Josephson array at offset charge 1/2 on the triangular lattice: moment bootstrap

On the infinite triangular lattice, each site has a phase θ and an integer charge n = −i∂/∂θ. A site has 6 neighbours. With ν = n − 1/2 and θ_ij = θ_i − θ_j,
H = ½ Σ ν_i² − 0.2 Σ_⟨ij⟩ cos θ_ij.
Bound the ground-state energy per site, e.

Bounds and proved ranges are rounded outwards (lower ends down, upper ends up). Gaps come from the rounded bounds.

A first lower bound is an uncertainty relation. Let C + iS = 0.2 Σ_j exp i(θ − θ_j) around a site, so that C² + S² ≤ 1.44. For A = ν − i(1/2)S, A†A ≥ 0 reads ν² ≥ ½C − ¼S². A site's energy is at least ½ν² − ½C ≥ (1/8)C² − ¼C − 0.18, so e ≥ −0.305. Using instead ν² ≥ 1/4 and C ≤ 1.2 gives −0.475.

Trial states give the upper bounds −0.1161 from a mean-field product with ⟨n⟩ = 0.50 and |⟨exp iθ⟩| = 0.72; −0.1205 from a product of clusters of 4 sites.

The bootstrap works with the moments of a large periodic lattice's ground state, which stays a ground state when averaged over the space group, complex conjugation, the global phase and (θ, ν) → (−θ, −ν). Let 1 be a neighbour of site 0, with a prime for another such neighbour, and average over the choices. Products are Weyl-ordered. Then
e = ½⟨ν²⟩ − 0.6⟨cos(θ₀ − θ₁)⟩.
Minimizing this under constraints that the ground state obeys gives a lower bound. For any operators O, the matrix ⟨O†O′⟩ is positive (positivity), and ⟨[H, O]⟩ = 0 (stationarity). As no O can lower the energy, the matrix G(O, O′) = ½⟨O†[H, O′] + O′†[H, O]⟩ is positive too (stability). For example,
⟨[H, ν₀ exp i(θ₀ − θ₁)]⟩ = −0.1 − ½⟨cos(θ₁ − θ₁′)⟩ − ⟨ν₀ν₁ cos(θ₀ − θ₁)⟩ + ⟨ν₀² cos(θ₀ − θ₁)⟩ + 0.1⟨cos(2θ₀ − 2θ₁)⟩ + ½⟨cos(2θ₀ − θ₁ − θ₁′)⟩ = 0
G(ν, ν) = 0.6⟨cos(θ₀ − θ₁)⟩
G(exp(iθ), exp(iθ)) = 1/2
G(ν exp(iθ), ν exp(iθ)) = 1/8 + (3/2)⟨ν²⟩ + 0.6⟨cos(θ₀ − θ₁)⟩
G(exp(iθ), ν exp(iθ)) = 1/4 + ⟨ν²⟩

The first rung is positivity for the operators 1, ν₀, and ν_j and exp ±iθ_0j for the 6 neighbours j of site 0. Later rungs add stationarity and stability, which grow with the moments in use, and these groups of operators (not counting any that the first rung has):
phases (19 operators): exp iθ within two steps
far (60 operators): ν and exp iθ_ij on bonds with an end within one step
two-step (54 operators): exp iθ_ik for two-step paths ijk that contain site 0
doubles (12 operators): exp 2iθ_ij on bonds at site 0
kicks (38 operators): exp iθ_i times 1, ν_i, ν_j or exp iθ_ij on the same bonds
currents (24 operators): ν_i exp ±iθ_ij there
integers: ⟨O†N(N − 1)O′⟩ is positive for phase factors O, as N = n₀ or n₀ + n_j is a whole number
Each dual certificate is checked in interval arithmetic. Its residual is controlled by a priori bounds from ⟨ν²⟩ ≤ 1.5, which holds because e is at most the energy of n = 0.

Each row keeps the earlier constraints. Where there was a choice, the first column shows the gap that each candidate would leave, and the best was taken. Gaps to −0.1205 are relative to the best trial state's gain over the state n = 0, which is 1/8 + 0.1205 = 0.2455.
gap if added | added | moments | largest matrix | e ≥ | gap | seconds (other candidates excluded)
– | first rung | 11 | 20 | −0.2289 | 44% | 0.03
phases 44%, far 41%, two-step 36%, doubles 30%, kicks 23%, currents 24%, integers 44%, stationarity 44%, stability 44% | kicks | 33 | 38 | −0.1776 | 23% | 0.05
phases 22%, far 22%, two-step 23%, doubles 23%, currents 23%, integers 23%, stationarity 23%, stability 23% | phases | 46 | 50 | −0.1750 | 22% | 0.06
far 22%, two-step 22%, doubles 22%, currents 22%, integers 22%, stationarity 22%, stability 22% | far | 83 | 80 | −0.1740 | 22% | 0.2
two-step 21%, doubles 22%, currents 20%, integers 21%, stationarity 21%, stability 21% | currents | 102 | 104 | −0.1688 | 20% | 0.3
two-step 18%, doubles 18%, integers 15%, stationarity 18%, stability 17% | integers | 221 | 104 | −0.1573 | 15% | 0.4
two-step 14%, doubles 14%, stationarity 14%, stability 14% | two-step | 423 | 146 | −0.1539 | 14% | 0.8
doubles 13%, stationarity 13%, stability 13% | doubles | 456 | 158 | −0.1520 | 13% | 0.9
stationarity 13%, stability 13% | stationarity | 456 | 158 | −0.1513 | 13% | 1
– | stability | 678 | 158 | −0.1503 | 12% | 4
The last rung has 49 stationarity equations. Its gap is 16% without currents, 14% without integers, 14% without far, 13% without doubles, 13% without two-step, 13% without stationarity, 13% without stability and still 12% without phases or without kicks.

Some optimal moments of the first and last rungs follow. They are uncertified, and quantities at an optimum use their unrounded values. Extremizing a moment on the last rung, with the energy held below the best trial state's, proves a range for it. A dash marks a first-rung moment that isn't in e, or a range that wasn't calculated.
moment | first rung | last rung | proved range
⟨ν²⟩ | 0.24 | 0.38 | 0.32 to 0.50
⟨cos(θ₀ − θ₁)⟩ | 0.59 | 0.57 | 0.47 to 0.62
⟨ν₀ν₁⟩ | – | −0.05 | −0.09 to 0.04
⟨cos(2θ₀ − 2θ₁)⟩ | – | 0.099 | –
At the last optimum, G(exp(iθ), ν exp(iθ))² ≤ G(exp(iθ), exp(iθ)) G(ν exp(iθ), ν exp(iθ)) reads 0.630² ≤ 0.500 × 1.04. In all, −0.1503 ≤ e ≤ −0.1205. Fitted to the last rung's moments, the operator A ≈ ν₀ − 0.23i Σ_j sin θ_0j + 0.039i Σ_j sin 2θ_0j has ⟨A†A⟩ = 0.019 before rounding, against 0.38 for its first term alone, so its square is a nearly tight constraint.

With kicks, phases, far, currents and integers added, at other Josephson couplings:
factor | e ≥ | trial state's e | ⟨ν²⟩
1/4 | 0.070 | 0.081 | 0.249 to 0.315
1/2 | 0.002 | 0.024 | 0.25 to 0.41
2 | −0.540 | −0.498 | 0.36 to 0.87
4 | −1.427 | −1.366 | 0.57 to 1.31